Ising model on the strained kagome lattice, with J₁, J₂, J₃, J₄, J₄′ and J₄″

The infinite strained kagome lattice has sites (1,−1), (1,1) of type A and (2,0) of type B, repeated with periods (4,0) and (2,2), with metric R² = x² + 4y². Each site has a spin σ = ±1, and H = Σ J σᵢσⱼ, counting each pair once, with couplings labelled by symmetry class.

class | R² | example | pairs per site
1 | 4 | (−1,1) to (1,1), A–A | 2/3
2 | 5 | (1,1) to (2,0), A–B | 4/3
3 | 13 | (1,1) to (−2,0), A–B | 4/3
4 | 16 | (1,−1) to (1,1), A–A, no site at its midpoint | 2/3
4′ | 16 | (−3,1) to (1,1), A–A, a site at its midpoint | 2/3
4″ | 16 | (−2,0) to (2,0), B–B | 1/3

Bound the ground-state energy per site, E₀, for (J₁, J₂, J₃, J₄, J₄′, J₄″) = (−8, −8, 5, −3, 4, 4), (−20, 5, −9, −8, 8, 3), (4, 3, 1, −1, 1, 1) and (4, 3, 3, 1, 4, 2).

With spatial averages C = ⟨σᵢσⱼ⟩, the energy per site is E = (2/3)J₁C₁ + (4/3)J₂C₂ + (4/3)J₃C₃ + (2/3)J₄C₄ + (2/3)J₄′C₄′ + (1/3)J₄″C₄″. An inequality that holds in every state of a small cluster can be averaged over all the cluster's symmetry images. That makes it a linear constraint on these moments in any configuration, periodic or not. Below, a, b, c, … are the values on a cluster's sites, in order, and brackets give the classes of their pairs. Each step adds a constraint that the last optimum violates, and minimizes E again. The steps were picked from a wider search, with the final certificate known.

For (−8, −8, 5, −3, 4, 4), E = −(16/3)C₁ − (32/3)C₂ + (20/3)C₃ − 2C₄ + (8/3)C₄′ + (4/3)C₄″. Term by term, E ≥ −86/3 at the moments (C₁, C₂, C₃, C₄, C₄′, C₄″) = (1, 1, −1, 1, −1, −1).
On the triangle a (2,0), b (−1,1), c (1,1) [bc in class 1; ac in 2; ab in 3], ⟨(a+b−c)²⟩ = 3 − 2C₁ − 2C₂ + 2C₃ ≥ 1, as the sum is odd, so L₁ = 1 − C₁ − C₂ + C₃ ≥ 0. It was −2 at the last optimum; now linear programming gives E ≥ −18 at (−1, 1, −1, 1, −1, −1).
On the triangle a (−1,1), b (1,1), c (0,2) [ab in 1; ac, bc in 2], (a+b−c)² ≥ 1 gives L₂ = 1 + C₁ − 2C₂ ≥ 0. It was −2; now E ≥ −46/3 at (1, 1, 1, 1, −1, −1).
On (−2,0), (2,0), (1,1) [bc in 2; ac in 3; ab in 4″], (a+b−c)² ≥ 1 gives L₃ = 1 − C₂ − C₃ + C₄″ ≥ 0. It was −2; now E ≥ −44/3 at (0, 1/2, −1/2, 1, −1, −1).
The certificate is E + 44/3 = 7L₁ + (5/3)L₂ + (1/3)L₃ + 2(1 − C₄) + (8/3)(1 + C₄′) + (1 + C₄″), in which no term is negative. From above, a search of periodic cells suggests σ = −1 only where x ≡ 0, 1, 2, 3 mod 8 (12-site cell). Per cell 4 of 8, 4 of 16, 12 of 16, 0 of 8, 8 of 8 and 4 of 4 pairs are antiparallel, which matches the optimum, so E₀ = −44/3.
Relative to the ordering energy (a uniformly random configuration’s energy minus this one’s), 44/3, the gap went 95%, 23%, 4.5%, 0, and dropping one constraint reopens it to 95% (L₁), 23% (L₂) or 4.5% (L₃). For general couplings the multipliers are (J₃ − J₁ − J₂)/3 on L₁, (J₁ − J₂ + J₃)/3 on L₂, (−J₁ − J₂ − 3J₃)/3 on L₃, −2J₄/3 on (1 − C₄), 2J₄′/3 on (1 + C₄′) and (J₁ + J₂ + 3J₃ + J₄″)/3 on (1 + C₄″). Varying J₃ alone, the proof holds for 4 ≤ J₃ ≤ 16/3.

For (−20, 5, −9, −8, 8, 3), E = −(40/3)C₁ + (20/3)C₂ − 12C₃ − (16/3)C₄ + (16/3)C₄′ + C₄″. With L₁ to L₃, E ≥ −131/3 at (1, −1, 1, 1, −1, −1).
On the sites of L₁, (a−b+c)² ≥ 1 gives L₄ = 1 − C₁ + C₂ − C₃ ≥ 0. It was −2; now E ≥ −85/3 at (1, 1, 1, 1, −1, 1).
On (−1,1), (1,1), (3,1) [ab, bc in 1; ac in 4′], (a−b+c)² ≥ 1 gives L₅ = 1 − 2C₁ + C₄′ ≥ 0. It was −2; now E ≥ −68/3 at (0, 0, 1, 1, −1, 0).
On (2,0), (−1,1), (3,1) [ac in 2; ab in 3; bc in 4′], (b+c−a)² ≥ 1 gives L₆ = 1 − C₂ − C₃ + C₄′ ≥ 0. It was −1; now E ≥ −21 at (0, −1/2, 1/2, 1, −1, −1).
The certificate is E + 21 = L₃ + (28/3)L₄ + 2L₅ + (5/3)L₆ + (16/3)(1 − C₄) + (5/3)(1 + C₄′). Take σ = −1 only where x ≡ 0, 1, 3, 6 mod 8 (12-site cell). Per cell 4 of 8, 12 of 16, 4 of 16, 0 of 8, 8 of 8 and 4 of 4 pairs are antiparallel, which matches the optimum, so E₀ = −21.
Relative to the ordering energy, 21, the gap went 108%, 35%, 7.9%, 0, and dropping one constraint reopens it to 57% (L₄), 19% (L₅) or 7.9% (L₆). Dropping just L₃ costs nothing. The simpler choice of σ = +1 everywhere has moments (1, 1, 1, 1, 1, 1), so the certificate's nonzero term is 1 + C₄′ = 2, and it lies (5/3)·2 = 10/3 above the lower bound.

For (4, 3, 1, −1, 1, 1), E = (8/3)C₁ + 4C₂ + (4/3)C₃ − (2/3)C₄ + (2/3)C₄′ + (1/3)C₄″. With L₁ to L₆, E ≥ −29/3 at (−1, −1, −1, 1, −1, −1).
On the sites of L₂, (a+b+c)² ≥ 1 gives L₇ = 1 + C₁ + 2C₂ ≥ 0. It was −2; now E ≥ −17/3 at (−1, 0, −1, 1, −1, −1).
On the sites of L₁, (a+b+c)² ≥ 1 gives L₈ = 1 + C₁ + C₂ + C₃ ≥ 0. It was −1; now E ≥ −13/3 at (−1, 0, 0, 1, −1, −1).
On the sites of L₅, (a+b+c)² ≥ 1 gives L₉ = 1 + 2C₁ + C₄′ ≥ 0. It was −2, but (0, −1/2, −1/2, 1, −1, −1) still reaches −13/3.
On the sites of L₆, (a+b+c)² ≥ 1 gives L₁₀ = 1 + C₂ + C₃ + C₄′ ≥ 0. It was −1; now E ≥ −35/9 at (−1/3, −1/3, −1/3, 1, −1/3, −1).
On the sites of L₃, (a+b+c)² ≥ 1 gives L₁₁ = 1 + C₂ + C₃ + C₄″ ≥ 0. It was −2/3; now E ≥ −11/3 at (−1/3, −1/3, −1/3, 1, −1/3, −1/3).
On a (−2,0), b (2,0), c (−1,1), d (1,1), e (3,1), f (0,2), add these lines, whose means follow the arrows:
  2(cd + de) → 4C₁
  2(bd + be) + ac + cf + df → 7C₂
  2(bc + ef) + ad → 5C₃
  2ce → 2C₄′
  ab → C₄″
  bf − af → 0, in a further class 5″, with R² = 20
Over 2⁶ states the least sum is −5, so L₁₂ = 5 + 4C₁ + 7C₂ + 5C₃ + 2C₄′ + C₄″ ≥ 0. It was −4/3; now E ≥ −17/5 at (−3/5, −1/5, −1/5, 1, 1/5, −3/5).
The certificate is E + 17/5 = (17/15)L₇ + (1/5)L₈ + (4/15)L₉ + (2/15)L₁₁ + (1/5)L₁₂ + (2/3)(1 − C₄). Take σ = +1 only where x ≡ 0, 1, 5, 6, 8 mod 10 (15-site cell). Per cell 8 of 10, 12 of 20, 12 of 20, 0 of 10, 4 of 10 and 4 of 5 pairs are antiparallel, which matches the optimum, so E₀ = −17/5.
Relative to the ordering energy, 17/5, the gap went 184%, 67%, 27%, 27%, 14%, 7.8%, 0, and dropping one constraint reopens it to 67% (L₇), 2.9% (L₈), 10% (L₉), 1.3% (L₁₁) or 7.8% (L₁₂). As C₄″ = −3/5 + (1/5)L₇ − (1/5)L₈ + (2/5)L₉ + (6/5)L₁₁ − (1/5)L₁₂, any configuration within ε of E₀ has −3/5 − ε ≤ C₄″ ≤ −3/5 + 9ε.

For (4, 3, 3, 1, 4, 2), E = (8/3)C₁ + 4C₂ + 4C₃ + (2/3)C₄ + (8/3)C₄′ + (2/3)C₄″. With L₁ to L₁₂, E ≥ −16/3 at (−1/3, 1/3, −1, −1, −1/3, −1/3).
On (1,−1), (−2,0), (1,1) [ab, bc in 3; ac in 4], (a+b+c)² ≥ 1 gives L₁₃ = 1 + 2C₃ + C₄ ≥ 0. It was −2; now E ≥ −14/3 at (−1/6, −1/3, 0, −1, −2/3, −2/3).
On (1,−1), (6,0), (1,1) [ac in 4; ab, bc in a further class 6, with R² = 29], (a−b+c)² ≥ 1 gives 1 + C₄ − 2C₆ ≥ 0. On a (−2,0), b (2,0), c (−1,1), d (1,1), e (3,1) [cd, de in 1; ac, bd, be in 2; ad, bc in 3; ce in 4′; ab in 4″; ae in 6], ⟨(a+b+c+d+e)²⟩ = 5 + 4C₁ + 6C₂ + 4C₃ + 2C₄′ + 2C₄″ + 2C₆ ≥ 1, so 2 + 2C₁ + 3C₂ + 2C₃ + C₄′ + C₄″ + C₆ ≥ 0. Adding these two with weights 1 and 2 cancels C₆ and leaves L₁₄ = 5 + 4C₁ + 6C₂ + 4C₃ + C₄ + 2C₄′ + 2C₄″ ≥ 0. It was −4/3; now E ≥ −13/3 at (−1/4, −3/8, −1/8, −3/4, −1/2, 1/4).
On a (−2,0), b (2,0), c (−3,1), d (−1,1), e (1,1), f (3,1), g (0,2), add:
  cd + de + ef → 3C₁
  ac + ad + be + bf + dg + eg → 6C₂
  ae + bd + cg + fg → 4C₃
  ce + df → 2C₄′
  ab → C₄″
Over 2⁷ states the least sum is −4, so L₁₅ = 4 + 3C₁ + 6C₂ + 4C₃ + 2C₄′ + C₄″ ≥ 0. It was −1/4; now E ≥ −64/15 at (−1/5, −2/5, 0, −1, −3/5, 1/5).
The certificate is E + 64/15 = (8/15)L₉ + (6/5)L₁₀ + (7/15)L₁₃ + (1/5)L₁₄ + (4/15)L₁₅. Take σ = −1 only at (−1,−1), (1,−1), (5,−1), (6,0), (−3,1), (1,1), (3,1), (4,2), (−3,3), (−1,3), (5,3), (2,4), (−3,5), (1,5), (3,5), with periods (10,2), (10,−6) (30-site cell). Per cell 12 of 20, 24 of 40, 24 of 40, 16 of 20, 16 of 20 and 6 of 10 pairs are antiparallel, and the moments are (−1/5, −1/5, −1/5, −3/5, −3/5, −1/5), so E₀ = −64/15.
Relative to the ordering energy, 64/15, the gap went 25%, 9.4%, 1.6%, 0, and dropping one constraint reopens it to 25% (L₉), 9.4% (L₁₀), 20% (L₁₃), 4.2% (L₁₄) or 1.6% (L₁₅). The simpler choice of σ = −1 only where x + 2y ≡ 0, 1, 2, 7 mod 8 (12-site cell) has moments (0, 0, 0, −1, −1, −1), so the certificate's nonzero term is L₁₅ = 1, and it lies (4/15)·1 = 4/15 above the lower bound.

The searches whose results were kept took 0.2 s, with candidate clusters and inequalities already listed.